Ground-state bootstrap of coupled anharmonic modes

On the whole of ℝ², with ħ = 1, H = ½(p_x² + p_y²) + V and
  V = −x² + x⁴ + 0.5y² + y⁴ + x³y.
Bound the ground energy E₀ on both sides.

Bounds, including derived ones, are rounded outwards (lower ones down, upper ones up). Widths, growth factors and percentages come from the printed numbers, and keep two significant digits.

The ground state is invariant under (x, y) → (−x, −y). The partial derivatives of V are
  V_x = 4x³ + 3x²y − 2x
  V_y = x³ + 4y³ + y
Stationarity, ⟨[H, O]⟩ = 0, gives
  O = xp_x: ⟨p_x²⟩ = 4⟨x⁴⟩ + 3⟨x³y⟩ − 2⟨x²⟩
  O = yp_y: ⟨p_y²⟩ = ⟨x³y⟩ + 4⟨y⁴⟩ + ⟨y²⟩
  O = xp_y − yp_x: ⟨x⁴⟩ − 4⟨x³y⟩ − 3⟨x²y²⟩ + 4⟨xy³⟩ + 3⟨xy⟩ = 0
So E₀ = ⟨ε⟩, with ε = 3x⁴ + 3x³y + 3y⁴ − 2x² + y².

Every state has ⟨O†O⟩ ≥ 0, and the ground state also has ⟨O†[H, O]⟩ ≥ 0, as O cannot lower its energy. For O = ∂_x + W, with a polynomial W, these are ⟨P⟩ ≥ 0 and ⟨N⟩ ≥ 0, where
  P = xV_x + W² − W_x, N = ½V_xx − 2WV_x + 0.5|∇W|², and likewise in the other variables.

From below:
  O = ∂_x + 0.7x + 0.3y: P₁ = 4x⁴ + 3x³y − 1.51x² + 0.42xy + 0.09y² − 0.7
  O = ∂_y + 0.3x + 1.4y: P₂ = x³y + 4y⁴ + 0.09x² + 0.84xy + 2.96y² − 1.4
  ε − 0.5P₁ − 0.5P₂ = x⁴ + x³y + y⁴ − 1.29x² − 0.63xy − 0.525y² + 1.05
This equals 0.45 + vᵀGv, where the positive pivots of G's Gaussian elimination show that it is a sum of squares:
  v = (y², xy, x², 1), G = [1, 0, −0.16, −0.2625; 0, 0.32, 0.5, −0.315; −0.16, 0.5, 1, −0.645; −0.2625, −0.315, −0.645, 0.6], pivots ≈ 1.0, 0.32, 0.19, 0.025
Hence E₀ ≥ 0.45.

From above:
  O = ∂_x + 3.1x − 0.1y: N₃ = −24.8x⁴ − 17.8x³y + 0.6x²y² + 18.4x² + 2.6xy + 3.81
  O = ∂_y − 0.1x + 2.9y: N₄ = 0.2x⁴ − 5.8x³y + 0.8xy³ − 23.2y⁴ + 0.2xy + 0.2y² + 4.71
  −ε − 0.14N₃ − 0.18N₄ = 0.436x⁴ + 0.536x³y − 0.084x²y² − 0.144xy³ + 1.176y⁴ − 0.576x² − 0.4xy − 1.036y² − 1.3812
This equals −1.93 + vᵀGv:
  v = (y², xy, x², 1), G = [1.176, −0.072, −0.14, −0.518; −0.072, 0.196, 0.268, −0.2; −0.14, 0.268, 0.436, −0.288; −0.518, −0.2, −0.288, 0.5488], pivots ≈ 1.2, 0.19, 0.068, 0.021
Hence E₀ ≤ 1.93.

Give weight 1 to x and y and weight 2 to each momentum. Both conditions, for all O up to a total weight, and stationarity, for products of two such O, form a semidefinite program in the moments. Its least and greatest ⟨H⟩ bound E₀, and its duals are checked exactly. The width between the bounds is relative to the zero-point energy, E₀ − min V ≈ 1.45.

constraints | free moments | lower | upper | width | seconds
⟨V⟩ with position moments only | 8 | −0.3419 | none | — | 0.02
weight 2, without ⟨O†[H, O]⟩ ≥ 0 | 7 | 0.50 | none | — | 0.03
weight 2 (8 operators) | 7 | 0.50 | 1.78 | 0.88 | 0.04
weight 3 (16 operators) | 15 | 1.093 | 1.22 | 0.088 | 0.07
weight 4 (30 operators) | 24 | 1.104950 | 1.1093 | 0.0030 | 0.2
weight 5 (50 operators) | 39 | 1.10502906 | 1.105048 | 1.3×10⁻⁵ | 0.7
weight 6 (80 operators) | 55 | 1.10502954 | 1.10502968 | 9.7×10⁻⁸ | 2

Trial states give E₀ ≤ 1.142 (Hartree product) and E₀ ≤ 1.10502956 (44 oscillator states a variable). The bootstrap's upper bound passes the first at weight 4.

With constraints left out at weight 4, each bound's distance from the opposite end of the best interval, [1.10502954, 1.10502956], grows by the factor in brackets:

restriction | lower | upper
momenta appear in no product | 1.087 (×230) | 1.73 (×150)
no O above weight 2 mixes variables | 1.0972 (×98) | 1.146 (×9.6)
⟨O†[H, O]⟩ ≥ 0 only to weight 3, stationarity kept | 1.093 (×150) | 1.22 (×27)
⟨O†O⟩ only to weight 3 | 1.0959 (×110) | 1.169 (×15)
no O of weight 4 acts on x | 1.0955 (×120) | 1.202 (×23)

The same constraints bound other means. The further columns are uncertified.

mean of | certified at weight 4 | a loose optimum at weight 2, without ⟨O†[H, O]⟩ ≥ 0 | Hartree product state
x² | [0.4150, 0.4213] | 0.7915 | 0.38
y² | [0.26974, 0.27050] | 0.39 | 0.26
xy | [−0.0696, −0.0681] | −0.18 | 0 within 10⁻⁴
x⁴ | [0.4400, 0.4458] | 0.7002 | 0.37
p_x² | [0.6780, 0.6839] | 0.35 | 0.71

The loose optimum has ⟨x⁴⟩/⟨x²⟩² = 1.12, while the true ratio is in [2.47, 2.59]. O = x − 0.32y − 0.09x³ − 0.03x²y − 0.01xy² has zero mean, ⟨O[H, O]⟩ ≤ 0.4595 and ⟨O²⟩ ≥ 0.412, so E₁ − E₀ ≤ 1.116 (diagonalization gives 1.096). A Gaussian with variances 0.34 and 0.25 gives E₀ ≤ 1.1870, above the best upper bound by 5.7% of the zero-point energy.